Whole electrons as constraints: SnH₂⁻ as the Sn–H1 bond stretches, (7e, 6o)

The model geometry is C2v, with these bond lengths in Å: each Sn–H 1.82. Angle: H1–Sn–H2 91°. From there Sn–H1 is set to r = 1.82, 3.6, 4.5 and 5.8 Å, the pieces moving rigidly. At each point H is the Coulomb Hamiltonian of 7 electrons in the 6 active orbitals of a ²A″ CASSCF/def2-SVP (core potential on Sn) solution, with 9 inner orbitals (6 a′, 3 a″) kept full. This finite model is defined by its integrals in double precision, and its lower bounds say nothing about the continuum.

The active orbitals are rotated to diagonalize their Löwdin population on one side of the bond, A (Sn and H2), assigned to A if that exceeds ½, and made natural within each side. At 5.8 Å, A has orbitals 1, 2, 3, 4 and 5 of these (Cs labels):
1 (a′): Sn 5s
2 (a′): σ(Sn–H2); H2 1s 56%, Sn 5p 43%
3 (a″): Sn 5pπ
4 (a′): Sn 5p
5 (a′): σ*(Sn–H2); Sn 5p 50%, H2 1s 41%
6 (a′): H1 1s

E(r) is H's lowest doublet eigenvalue, in millihartree (mEh) from −214.518 hartree, and the stretching energy is E(5.8 Å) − E(1.82 Å). Do the density-matrix lower bounds share out fractions of an electron, and what does it buy to forbid that?

Energy bounds are rounded outwards (lower ones down, upper ones up). The gaps and percentages that follow come from the printed numbers.

⟨H⟩ is linear in the one- and two-electron density matrices (the moments), so its minimum under conditions that every state obeys is a lower bound, here certified in interval arithmetic. The minimizing moments are called the optimum. With annihilators a, occupations n = a†a and their total N, ⟨B†B⟩ ≥ 0 for any linear combination B of monomials aa (D), a†a† (Q) or a†a (G). For aaa (T1) or a†aa (T2), the three-electron terms cancel in ⟨B†B + BB†⟩ ≥ 0. With S_z = S = 1/2, the sum rules are ⟨X(N↑ − 4)⟩ = ⟨X(N↓ − 3)⟩ = ⟨XS₊⟩ = 0 for X = 1 or a†a.

A count K, meaning a sum of occupations with integer coefficients, has integer eigenvalues, so ⟨(K − j)(K − j − 1)⟩ ≥ 0 for every whole j. This cut is linear in the moments. It says that if ⟨K⟩ has the fractional part f, then K's variance is at least f(1 − f), where G only asks for 0.

Full CI gives a numerically exact trial state Ψ, and a stretching energy of 83.699 mEh. Each lower bound below is followed by its gap to the trial energy, as a share of that. N_A counts the active electrons on A, and is listed by its mean and variance (rounded and uncertified).
r | E ≤ | N_A in Ψ | E ≥ by DQG | its N_A | E ≥ by DQG+T1+T2 | its N_A
1.82 Å | −0.360 | 5.869, 0.371 | −1.819 (1.7%) | 5.869, 0.369 | −0.364 (0.0048%) | 5.869, 0.371
3.6 Å | 69.435 | 5.817, 0.164 | 67.38 (2.5%) | 5.816, 0.165 | 69.422 (0.016%) | 5.817, 0.164
4.5 Å | 80.883 | 5.961, 0.040 | 78.989 (2.3%) | 5.957, 0.043 | 80.875 (0.0096%) | 5.961, 0.040
5.8 Å | 83.339 | 5.998, 0.002 | 81.830 (1.8%) | 5.997, 0.003 | 83.336 (0.0036%) | 5.998, 0.002
At 5.8 Å neither optimum clearly breaks the cut for N_A, but other counts can still be too sharp.

At 5.8 Å, Ψ has the leading weights |221101⟩ 0.976, |201121⟩ 0.018, |211111⟩ 0.0024, |221002⟩ 0.0019 (digits are occupations), and the mean occupations 2.00, 1.96, 1.00, 1.00, 0.04, 1.00. The DQG optimum has 1.99, 1.96, 1.00, 1.00, 0.04, 1.00. A search over coefficients 0 and ±1 now adds, at first one at a time, cuts that are violated by over 0.001 (n with no arrow counts both spins). Each line describes the optimum under the cuts above it, only the first few are shown, and a sum marked ≈ was taken before rounding. From DQG, each line's cut is the best of up to six tried.

From DQG, where E ≥ 81.830:
K = n₁ + n₂ + n₅ has the mean 3.9939 and the variance 0.0034, below 0.9939×0.0061 = 0.0061 (in Ψ, 4.0000 and 0.0001). Imposing ⟨(K − 3)(K − 4)⟩ ≥ 0 gives E ≥ 81.885, with 3.6% of the gap closed.
K = n₅↓ + n₆↓ − n₅↑ has the mean 0.6762 and the variance 0.2149, below 0.6762×0.3238 = 0.2190 (in Ψ, 0.6659 and 0.2253). Imposing ⟨K(K − 1)⟩ ≥ 0 gives E ≥ 81.900, with 4.6% of the gap closed so far.
K = n₂↓ + n₅↓ − n₆↑ has the mean 0.6739 and the variance 0.2171, below 0.6739×0.3261 = 0.2198 (in Ψ, 0.6656 and 0.2246). Imposing ⟨K(K − 1)⟩ ≥ 0 gives E ≥ 81.911, with 5.4% of the gap closed so far.

At 3.6 Å, the orbitals are 1 [Sn 5s, a′], 2 [σ(Sn–H2), a′], 3 [Sn 5pπ, a″], 4 [Sn 5p, a′], 5 [σ*(Sn–H2), a′] and 6 [H1 1s, a′], with the first 5 on A. Ψ has the leading weights |221101⟩ 0.785, |221002⟩ 0.184, |201121⟩ 0.014, |221200⟩ 0.0072, and the mean occupations 1.99, 1.96, 1.00, 0.82, 0.04, 1.18. The DQG optimum has 1.99, 1.96, 1.00, 0.82, 0.04, 1.18.

From DQG, where E ≥ 67.38:
K = n₁↓ + n₂ + n₅ has the mean 2.9948 and the variance 0.0030, below 0.9948×0.0052 = 0.0052 (in Ψ, 2.9990 and 0.0029). Imposing ⟨(K − 2)(K − 3)⟩ ≥ 0 gives E ≥ 67.42, with 1.9% of the gap closed.
K = n₂↓ + n₃↓ − n₂↑ has the mean 0.0351 and the variance 0.0308, below 0.0351×0.9649 = 0.0339 (in Ψ, 0.0313 and 0.0316). Imposing ⟨K(K − 1)⟩ ≥ 0 gives E ≥ 67.43, with 2.4% of the gap closed so far.

The lower bounds after up to 19 such cuts each (at most 12 a round), with the share of each gap that the cut for N_A alone closes, and that all of them close (– if the search found none violated by over 0.001 at the start, or there was no gap):
r | DQG and cuts | N_A alone | all cuts | DQG+T1+T2 and cuts | N_A alone | all cuts
1.82 Å | −1.819 (1.7%) | – | – | −0.364 (0.0048%) | – | –
3.6 Å | 67.43 (2.4%) | – | 2.4% | 69.422 (0.016%) | – | –
4.5 Å | 79.089 (2.1%) | – | 5.3% | 80.875 (0.0096%) | – | –
5.8 Å | 81.911 (1.7%) | – | 5.4% | 83.336 (0.0036%) | – | –

At 5.8 Å, DQG with cuts (7.1 s, the whole search included) is still looser than DQG+T1+T2 without (3.3 s). In this orbital space the stretching energy is at least 81.830 − (−0.360) = 82.19 mEh by DQG, and at least 83.336 − (−0.360) = 83.696 by DQG+T1+T2.